A ground-state bootstrap for a spin-½ chain with XXZ, XZX and XX terms

Each site n ∈ ℤ has a spin ½, with Pauli matrices Xₙ, Yₙ, Zₙ, and

H = Σₙ [−XₙXₙ₊₁Zₙ₊₂ − 0.5 XₙZₙ₊₁Xₙ₊₂ − 1.5 XₙXₙ₊₁].

Without a trial state, bound ⟨XₙZₙ₊₁Xₙ₊₂⟩ and the energy per site, e, in every translation-invariant ground state.

Bounds are rounded outwards (lower ones down, upper ones up). Widths and percentages come from the printed bounds.

A ground state is stationary and no local operator A can lower its energy, so ⟨[H, A]⟩ = 0 and ⟨A†[H, A]⟩ ≥ 0. Here

[H, Xₙ] = 2i(−Xₙ₋₂Xₙ₋₁Yₙ − 0.5Xₙ₋₁YₙXₙ₊₁),
[H, Yₙ] = 2i(−1.5Xₙ₋₁Zₙ − 1.5ZₙXₙ₊₁ + Xₙ₋₂Xₙ₋₁Xₙ − 0.5Xₙ₋₂Zₙ₋₁Zₙ + 0.5Xₙ₋₁XₙXₙ₊₁ − Xₙ₋₁ZₙZₙ₊₁ − ZₙXₙ₊₁Zₙ₊₂ − 0.5ZₙZₙ₊₁Xₙ₊₂),
[H, Zₙ] = 2i(1.5Xₙ₋₁Yₙ + 1.5YₙXₙ₊₁ + 0.5Xₙ₋₂Zₙ₋₁Yₙ + Xₙ₋₁YₙZₙ₊₁ + YₙXₙ₊₁Zₙ₊₂ + 0.5YₙZₙ₊₁Xₙ₊₂).

A semidefinite program over locally translation-invariant density matrices on four spins gives only ⟨XₙZₙ₊₁Xₙ₊₂⟩ ≥ −1. Each line adds one equation, or the real part of one inequality, rescaled and with its strings translated to the origin. It was picked for its gain and brevity, from up to 12 violated ones tried at that step. Its value at the previous optimum and the program's new bound follow. Any last steps that gained almost nothing are left out.
- A = X₁ + 2iY₁ − 2Z₁X₂: ⟨10Z₁ − 42X₁X₂ + 28X₁X₃ − 4Z₁Z₃ − 34X₁X₂Z₃ − 23X₁Z₂X₃ + 8X₁Z₂X₄ − 4X₁X₂X₃X₄ − 2X₁Z₂Z₃X₄⟩ ≤ −24 (was 23.00), and now ⟨XₙZₙ₊₁Xₙ₊₂⟩ ≥ −0.647.
- A = Y₁X₂: ⟨3Z₁ − X₁X₂ + 2Z₁Z₃ + 3X₁Z₂X₃ − 2X₁X₂X₃X₄ + X₁Z₂Z₃X₄⟩ = 0 (was −1.30), and now ⟨XₙZₙ₊₁Xₙ₊₂⟩ ≥ −0.598.
- A = 2X₁ − iY₁Z₂ − 2iZ₁Y₂: ⟨30X₁X₂ + 24X₁X₃ + 14X₁X₂Z₃ + 19X₁Z₂X₃ + 8X₁X₂Z₄ + 4X₁Z₂X₄ + 8X₁X₃Z₄ + 4X₁Z₃X₄⟩ ≥ 0 (was −14.45), and now ⟨XₙZₙ₊₁Xₙ₊₂⟩ ≥ −0.555.
- A = X₁Y₂: ⟨3Z₁ − X₁X₂ + 2Z₁Z₂ − 2X₁X₃ + 3X₁Z₂X₃ + 2X₁X₂Y₃Y₄ + 2X₁Z₂X₃Z₄ + X₁Z₂Z₃X₄⟩ = 0 (was −0.25), and now ⟨XₙZₙ₊₁Xₙ₊₂⟩ ≥ −0.540.

Starting afresh from ⟨XₙZₙ₊₁Xₙ₊₂⟩ ≤ 1:
- A = X₁Y₂: ⟨3Z₁ − X₁X₂ + 2Z₁Z₂ − 2X₁X₃ + 3X₁Z₂X₃ + 2X₁X₂Y₃Y₄ + 2X₁Z₂X₃Z₄ + X₁Z₂Z₃X₄⟩ = 0 (was 3.00), and now ⟨XₙZₙ₊₁Xₙ₊₂⟩ ≤ 0.868.
- A = 2X₂ + iY₂ − iY₁Z₂: ⟨3Z₁ + 3X₁X₂ − 4X₁X₃ + 2Z₁Z₃ + 20X₁X₂Z₃ − X₁Z₂X₃ − 4Z₁X₂X₃ + 2X₁X₂X₃X₄ − X₁Z₂Z₃X₄⟩ ≥ 0 (was −5.16), and now ⟨XₙZₙ₊₁Xₙ₊₂⟩ ≤ 0.827.
- A = 2Z₁ − 2iY₁X₂ − Z₁Z₂: ⟨5Z₁ − 24X₁X₂ − 2Z₁Z₂ + 12X₁X₃ − 12X₁X₂Z₃ − 7X₁Z₂X₃ + 4X₁Z₂X₄ − 2X₁X₂Y₃Y₄ + 4X₁Z₂X₃Z₄ + X₁Z₂Z₃X₄⟩ ≤ −12 (was −10.26), and now ⟨XₙZₙ₊₁Xₙ₊₂⟩ ≤ 0.822.

Starting afresh from e ≤ 1.549:
- A = 2Z₂ − iX₁Y₂: ⟨4Z₁ − 15X₁X₂ + 6X₁X₃ − 12X₁X₂Z₃ − 5X₁Z₂X₃ + 4X₁X₃Z₄ + 2X₁Z₃X₄⟩ ≤ −6 (was 22.67), and now e ≤ 0.025.
- A = Y₁Z₂ + 2Z₁Y₂: ⟨30X₁X₂ + 24X₁X₃ + 14X₁X₂Z₃ + 15X₁Z₂X₃ + 4X₁Z₂X₄ + 8X₁X₃Z₄ + 4X₁Z₃X₄⟩ ≥ 0 (was −22.74), and now e ≤ −0.146.
- A = X₁Z₂ + Z₁X₂ + iZ₁Y₂: ⟨3Z₁ + 19X₁X₂ − 6Z₁Z₂ + 2Z₁Z₃ + 4X₁X₂Z₃ + 2X₁Z₂X₃ − 4Z₁Z₂Z₃ − 2X₁X₂X₃X₄ − 2X₁Z₂X₃Z₄ − X₁Z₂Z₃X₄⟩ ≥ 0 (was −3.05), and now e ≤ −0.165.

The state may be averaged over complex conjugation and over the Pauli strings that commute with H, which settles many equations. With the remaining ones that fit the window (for single strings A within it), and the inequalities of all A on k adjacent spins, the bounds are as follows. Widths are those of e, relative to the estimate |e| ≈ 1.80873 from the trial state below.

spins | k | equations | ⟨XₙZₙ₊₁Xₙ₊₂⟩ | e | width / |e| | time
3 | 1 | 0 | −1 to 1 | −2.001 to 0.001 | 111% | 0.04 s
4 | 2 | 2 | −0.502 to 0.773 | −1.824 to −0.367 | 81% | 0.07 s
5 | 3 | 10 | −0.286 to 0.404 | −1.810 to −0.958 | 47% | 0.8 s
6 | 3 | 44 | −0.234 to 0.390 | −1.80963 to −1.002 | 45% | 8 s

A matrix-product state of bond dimension 16 has ⟨XₙZₙ₊₁Xₙ₊₂⟩ = 0.3701 and proves e ≤ −1.80873. On six spins:

conditions | ⟨XₙZₙ₊₁Xₙ₊₂⟩
equations only | −0.737 to 0.663
equations, k = 1 | −0.547 to 0.663
equations, k = 2 | −0.382 to 0.585
equations, k = 3 | −0.234 to 0.390
e ≤ −1.80873 only | 0.354 to 0.394
equations, k = 3, e ≤ −1.80873 | 0.3696 to 0.3744

The interval from commutators, of width 0.624, is 16 times wider than the one from the trial energy, of width 0.040. On six spins positivity alone gives e ≥ −1.80963, and commutators add nothing to these digits. Without a trial state, the best bounds are −0.234 ≤ ⟨XₙZₙ₊₁Xₙ₊₂⟩ ≤ 0.390 and −1.80963 ≤ e ≤ −1.002. They come from the first table's row for six spins. The programs' certificates are not printed.